Temple's inequality for Rydberg atoms with blockade on two tetrahedra that share an edge

The bonds ⟨ij⟩ are 1–2, 1–3, 1–4, 2–3, 2–4, 3–4, 3–5, 3–6, 4–5, 4–6, 5–6. Each atom is 0 or 1 (excited, at energy δ), and bonded atoms are never both excited. Each allowed flip has amplitude −g. Enclose the lowest eigenvalue E₀ for
  (a) g = 3; δ = 4
  (b) g = 1; δ = −1
  (c) g = 1; δ = 4

Bounds on energies and overlaps are rounded outwards (lower ones down, upper ones up). Percentages come from the rounded numbers as printed.

(a) No off-diagonal element is positive, so by Perron–Frobenius some ground state is nonnegative and has every symmetry. Up to the site permutations (1 5 2 6), (1 2) and (3 4), the amplitudes (with their weights) are ψ₁ on 000000 (1), ψ₂ on 100000 (4), ψ₃ on 001000 (2), ψ₄ on 100010 (4). The weight w counts the configurations that share an amplitude. H is symmetric for the squared norm Σ wψ², and ⟨H⟩ = Σ wψ(Hψ)/Σ wψ². On the amplitudes, H acts as
  (Hψ)₁ = −12ψ₂ − 6ψ₃
  (Hψ)₂ = −3ψ₁ + 4ψ₂ − 6ψ₄
  (Hψ)₃ = −3ψ₁ + 4ψ₃
  (Hψ)₄ = −6ψ₂ + 8ψ₄

Delete row and column 1. What is left maps (4, 1, 3) to (−2, 4, 0), so none of its levels is below the smallest entry-by-entry ratio of the second vector to the first (Barta). By interlacing, the second level of these equations is at least β = −1/2. Then ⟨(H − E₀)(H − β)⟩ ≥ 0 gives E₀ ≥ ⟨H⟩ − σ²/(β − ⟨H⟩), for a state of variance σ² with ⟨H⟩ < β (Temple), while E₀ ≤ ⟨H⟩.

ψ = (4, 2, 1, 1) has Hψ = (−30, −10, −8, −4), and
  ⟨ψ|ψ⟩ = 16 + 16 + 2 + 4 = 38
  ⟨ψ|Hψ⟩ = −120 − 80 − 16 − 16 = −232
  ⟨Hψ|Hψ⟩ = 900 + 400 + 128 + 64 = 1492
So ⟨H⟩ = −232/38 = −116/19 ≤ −6.1052 and σ² = 1492/38 − (232/38)² ≈ 1.9889. In terms of the three sums, Temple's bound is (β⟨ψ|Hψ⟩ − ⟨Hψ|Hψ⟩)/(β⟨ψ|ψ⟩ − ⟨ψ|Hψ⟩), so E₀ ≥ [−(1/2)·(−232) − 1492]/[−(1/2)·38 + 232] = −1376/213 ≥ −6.4601.

ψ = (13, 5, 4, 2) has Hψ = (−84, −31, −23, −14), and
  ⟨ψ|ψ⟩ = 169 + 100 + 32 + 16 = 317
  ⟨ψ|Hψ⟩ = −1092 − 620 − 184 − 112 = −2008
  ⟨Hψ|Hψ⟩ = 7056 + 3844 + 1058 + 784 = 12742
So ⟨H⟩ = −2008/317 ≤ −6.3343 and σ² = 12742/317 − (2008/317)² ≈ 0.0712. Then E₀ ≥ [−(1/2)·(−2008) − 12742]/[−(1/2)·317 + 2008] ≥ −6.3466. This state's squared overlap with the ground state is at least (β − ⟨H⟩)/(β − E₀) (Eckart), and so by the lower bound at least 0.997.

Hence −6.3466 ≤ E₀ ≤ −6.3343, a gap of 0.19% of the trial energy's depth below the best unsymmetrized configuration (at 0). Numerically (uncertified) E₀ ≈ −6.3393, so the lower bound has 59% of the slack.

(b) Now
  (Hψ)₁ = −4ψ₂ − 2ψ₃
  (Hψ)₂ = −ψ₁ − ψ₂ − 2ψ₄
  (Hψ)₃ = −ψ₁ − ψ₃
  (Hψ)₄ = −2ψ₂ − 2ψ₄

Delete row and column 2. What is left maps (1, 1, 1) to (−2, −2, −2), so β = −2.

ψ = (4, 3, 1, 3) has Hψ = (−14, −13, −5, −12), and
  ⟨ψ|ψ⟩ = 16 + 36 + 2 + 36 = 90
  ⟨ψ|Hψ⟩ = −56 − 156 − 10 − 144 = −366
  ⟨Hψ|Hψ⟩ = 196 + 676 + 50 + 576 = 1498
So ⟨H⟩ = −366/90 = −61/15 ≤ −4.0666 and σ² = 1498/90 − (366/90)² ≈ 0.1067. Then E₀ ≥ [−2·(−366) − 1498]/[−2·90 + 366] = −383/93 ≥ −4.1183.

ψ = (16, 14, 5, 13) has Hψ = (−66, −56, −21, −54), and
  ⟨ψ|ψ⟩ = 256 + 784 + 50 + 676 = 1766
  ⟨ψ|Hψ⟩ = −1056 − 3136 − 210 − 2808 = −7210
  ⟨Hψ|Hψ⟩ = 4356 + 12544 + 882 + 11664 = 29446
So ⟨H⟩ = −7210/1766 = −3605/883 ≤ −4.0826 and σ² = 29446/1766 − (7210/1766)² ≈ 0.0056. Then E₀ ≥ [−2·(−7210) − 29446]/[−2·1766 + 7210] = −7513/1839 ≥ −4.0854. This state's squared overlap with the ground state is at least 0.998.

Hence −4.0854 ≤ E₀ ≤ −4.0826, a gap of 0.13% of the trial energy's depth below the best unsymmetrized configuration (at −2). Numerically E₀ ≈ −4.08387, so the lower bound has 55% of the slack.

(c) Now
  (Hψ)₁ = −4ψ₂ − 2ψ₃
  (Hψ)₂ = −ψ₁ + 4ψ₂ − 2ψ₄
  (Hψ)₃ = −ψ₁ + 4ψ₃
  (Hψ)₄ = −2ψ₂ + 8ψ₄

Delete row and column 1. What is left maps (2, 1, 1) to (6, 4, 4), so β = 3.

ψ = (4, 1, 1, 0) has Hψ = (−6, 0, 0, −2), and
  ⟨ψ|ψ⟩ = 16 + 4 + 2 = 22
  ⟨ψ|Hψ⟩ = −24
  ⟨Hψ|Hψ⟩ = 36 + 16 = 52
So ⟨H⟩ = −24/22 = −12/11 ≤ −1.0909 and σ² = 52/22 − (24/22)² ≈ 1.1736. Then E₀ ≥ [3·(−24) − 52]/[3·22 + 24] = −62/45 ≥ −1.3778.

ψ = (15, 3, 3, 1) has Hψ = (−18, −5, −3, 2), and
  ⟨ψ|ψ⟩ = 225 + 36 + 18 + 4 = 283
  ⟨ψ|Hψ⟩ = −270 − 60 − 18 + 8 = −340
  ⟨Hψ|Hψ⟩ = 324 + 100 + 18 + 16 = 458
So ⟨H⟩ = −340/283 ≤ −1.2014 and σ² = 458/283 − (340/283)² ≈ 0.1750. Then E₀ ≥ [3·(−340) − 458]/[3·283 + 340] = −1478/1189 ≥ −1.2431. This state's squared overlap with the ground state is at least 0.990.

Hence −1.2431 ≤ E₀ ≤ −1.2014, a gap of 3.5% of the trial energy's depth below the best unsymmetrized configuration (at 0). Numerically E₀ ≈ −1.2191, so the lower bound has 58% of the slack.